Weighted clusters for the transverse-field Ising antiferromagnet on a partly bond-decorated Union Jack lattice, J = (1, 1, 1), h = 1.5

Spins 1/2 with Pauli matrices X, Y, Z sit on the infinite Union Jack lattice with an extra site on each bond of one kind. Its 2D cell has six sites (A, B, C1 to C4), and A(1,0) is A shifted by (1,0) cells. Each cell's ten bonds form three symmetry classes:
class 1, J₁ = 1: A–A(1,0), A–A(0,1) (original bonds, making a connected net)
class 2, J₂ = 1: A–C1, A–C2, A–C3, A–C4(1,−1) (making four-arm stars)
class 3, J₃ = 1: B–C1, B–C2(0,1), B–C3(−1,0), B–C4 (making four-arm stars)
H = Σ J ZᵢZⱼ − h Σ Xᵢ counts each bond once, with h = 1.5. Bound the ground-state energy per site, e.

Bounds are rounded outwards (lower ones down, upper ones up), and a tiny safety margin can shift even round values. Gaps and percentages come from the printed numbers.

Let z₁, z₂, z₃ be the means of ⟨ZZ⟩ over each class and x(A), x(B), x(C) those of ⟨X⟩ over each letter's sites. Then e = (1/3)z₁ + (2/3)z₂ + (2/3)z₃ − 0.25 x(A) − 0.25 x(B) − x(C). A site's X term anticommutes with its half of its bonds, of norm 4 at an A site, 2 at a B site and 1 at a C site. Their squares add, so e ≥ −(1/6)√(1.5² + 4²) − (1/6)√(1.5² + 2²) − (2/3)√(1.5² + 1²) ≥ −2.3306.

Any state bounds e from above. These repeat a unit along the given cell vectors, perhaps with commuting or disjoint gates on top, so that interval arithmetic can evaluate them on the infinite lattice.
optimized unit | repeated by | e ≤
twelve unentangled spins | (1,1) (1,−1) | −1.8159
twelve spins with 20 commuting gates exp(−iθSᶻSᶻ), one a bond, in local axes | (1,1) (1,−1) | −1.8932
one 16-site, one 5-site and one 3-site cluster | (2,0) (0,2) | −1.8789
one 16-site and one 8-site cluster joined by five 4-site gates | (2,−2) (1,1) | −1.8953

For Anderson's cluster bound, spread one cell's total couplings, 2 for z₁, 4 for z₂, 4 for z₃, −1.5 for x(A), −1.5 for x(B) and −6 for x(C), over the matching terms in a cluster, to make an operator W. Averaged over its symmetry copies, ⟨W⟩ = 6e in the ground state, so e ≥ λ/6 for its lowest eigenvalue λ. The weights can be tuned, and other terms added with weights that cancel over equivalent places, since neither changes that average. These are five of 38 clusters tried with tuned weights, each the best trade-off of bound and simplicity in its size range, except III, picked as a weaker contrast:
I, C1 with its two neighbours and four further sites: C1, A, B, C2(0,1), C3(−1,0), A(−1,0), A(0,1)
II, B with its four neighbours and four further sites: B, C1, C4, C2(0,1), C3(−1,0), A, A(−1,0), A(0,1), A(−1,1)
III, a class-1 bond with six of its 14 neighbours and two further sites: A, A(1,0), A(−1,0), A(2,0), C3, C1(1,0), C2(1,0), C4(1,−1), B(1,0), B(1,−1)
IV, a pentagon with six of its 14 neighbours: A, C1, B, C2(0,1), A(0,1), A(−1,0), A(−1,1), C4, C3(−1,0), A(1,0), A(1,1)
V, B with its four neighbours and eight further sites: B, C1, C4, C2(0,1), C3(−1,0), A, A(−1,0), A(0,1), A(−1,1), C2(−1,0), C3(0,1), C1(−1,1), C4(1,−1)

The table has certified lower bounds on e, with the number of free weights in brackets. The gap is from a row's best bound to the best trial state's energy, relative to that energy's magnitude, 1.8953.
cluster | sites | bonds by class | equal weights | tuned weights | added pair terms | added three-site terms | gap | seconds
I | 7 | 2+3+3 | −1.9506 | −1.9258 (4) | −1.9224 (14) | −1.9196 (46) | 1.3% | 0.6
II | 9 | 4+4+4 | −1.9094 | none free | none free | none free | 0.74% | <0.1
III | 10 | 3+4+4 | −1.9469 | −1.9258 (2) | −1.9248 (4) | −1.9248 (6) | 1.6% | 0.5
IV | 11 | 7+4+4 | −1.9116 | −1.9054 (9) | −1.9049 (45) | not run | 0.51% | 4
V | 13 | 4+8+4 | −1.9533 | −1.9079 (2) | −1.9035 (4) | not run | 0.43% | 8
On V, tuned weights close 78% of the gap from −1.9533 and added pair terms 7.6%. The 9 sites of II beat the 10 of III by 0.0154.

Number the sites of IV from 1 to 11. Each row's terms share its weight evenly.
for | terms | equal weight | mean in a ground state of that W | tuned weight
z₁ | 1–5 | 2/7 | −0.852 | 0.5
z₁ | 1–6, 5–7 | 4/7 | −0.782 | 0.9
z₁ | 1–10, 5–11 | 4/7 | −0.820 | 0.3
z₁ | 6–7 | 2/7 | −0.725 | 0.4
z₁ | 10–11 | 2/7 | −0.788 | −0.1
z₂ | 1–2, 4–5 | 2 | −0.462 | 2.2
z₂ | 6–9, 7–8 | 2 | −0.468 | 1.8
z₃ | 2–3, 3–4 | 2 | −0.266 | 2.1
z₃ | 3–8, 3–9 | 2 | −0.283 | 1.9
x(A) | 1, 5 | −0.5 | 0.343 | −0.9
x(A) | 6, 7 | −0.5 | 0.473 | −0.6
x(A) | 10, 11 | −0.5 | 0.485 | 0
x(B) | 3 | −1.5 | 0.836 | −1.5
x(C) | 2, 4 | −3 | 0.838 | −3.3
x(C) | 8, 9 | −3 | 0.835 | −2.7
Equal weights let z₁ be −0.852 on 1–5 but −0.725 on the equivalent 6–7. Tuning gives these two terms the weights 0.50 and 0.40, and both means become −0.835 in a mixture of the tuned W's lowest states. With these rounded weights, interval Cholesky factorization proves W ≥ −11.4347, so e ≥ −1.9058. The table's −1.9054 comes from a separate certificate, with the weights tuned to seven decimals.

The best lower bound is the table's entry for V with added pair terms, whose certificate isn't printed. So −1.9035 ≤ e ≤ −1.8953, which is 0.0794 to 0.0876 below the unentangled state's −1.8159.
uncertified mean | optimum of cluster V | best trial state | difference × coefficient in e
z₁ | −0.8505 | −0.9145 | −0.0213
z₂ | −0.4389 | −0.4409 | −0.0013
z₃ | −0.2643 | −0.2494 | 0.0099
x(A) | 0.3686 | 0.2802 | 0.0221
x(B) | 0.8454 | 0.8585 | −0.0033
x(C) | 0.8477 | 0.8456 | 0.0021
The last column adds up to 0.0082, which is cluster V's gap.

Retuning cluster IV, without added terms, at other values of h gives these bounds, beside some of its uncertified means:
h | e ≥ | x(A) | x(B) | x(C)
0 | −1.0001 | 0.01 | 0.00 | −0.0001
0.5 | −1.2376 | 0.15 | 0.63 | 0.63
1 | −1.5447 | 0.24 | 0.77 | 0.76
2 | −2.3068 | 0.55 | 0.89 | 0.90
2.5 | −2.7401 | 0.71 | 0.92 | 0.93
3.5 | −3.6650 | 0.88 | 0.96 | 0.96
Used as a trial state at another h, the original ground state has energy e + (−(1/6)x(A) − (1/6)x(B) − (2/3)x(C))(h − 1.5), which can't be below that row's bound. Since e ≤ −1.8953, h = 2 gives (1/6)x(A) + (1/6)x(B) + (2/3)x(C) ≤ (−2.3068 + 1.8953)/(−0.5) ≤ 0.823 and h = 1 gives (1/6)x(A) + (1/6)x(B) + (2/3)x(C) ≥ (−1.5447 + 1.8953)/0.5 ≥ 0.701.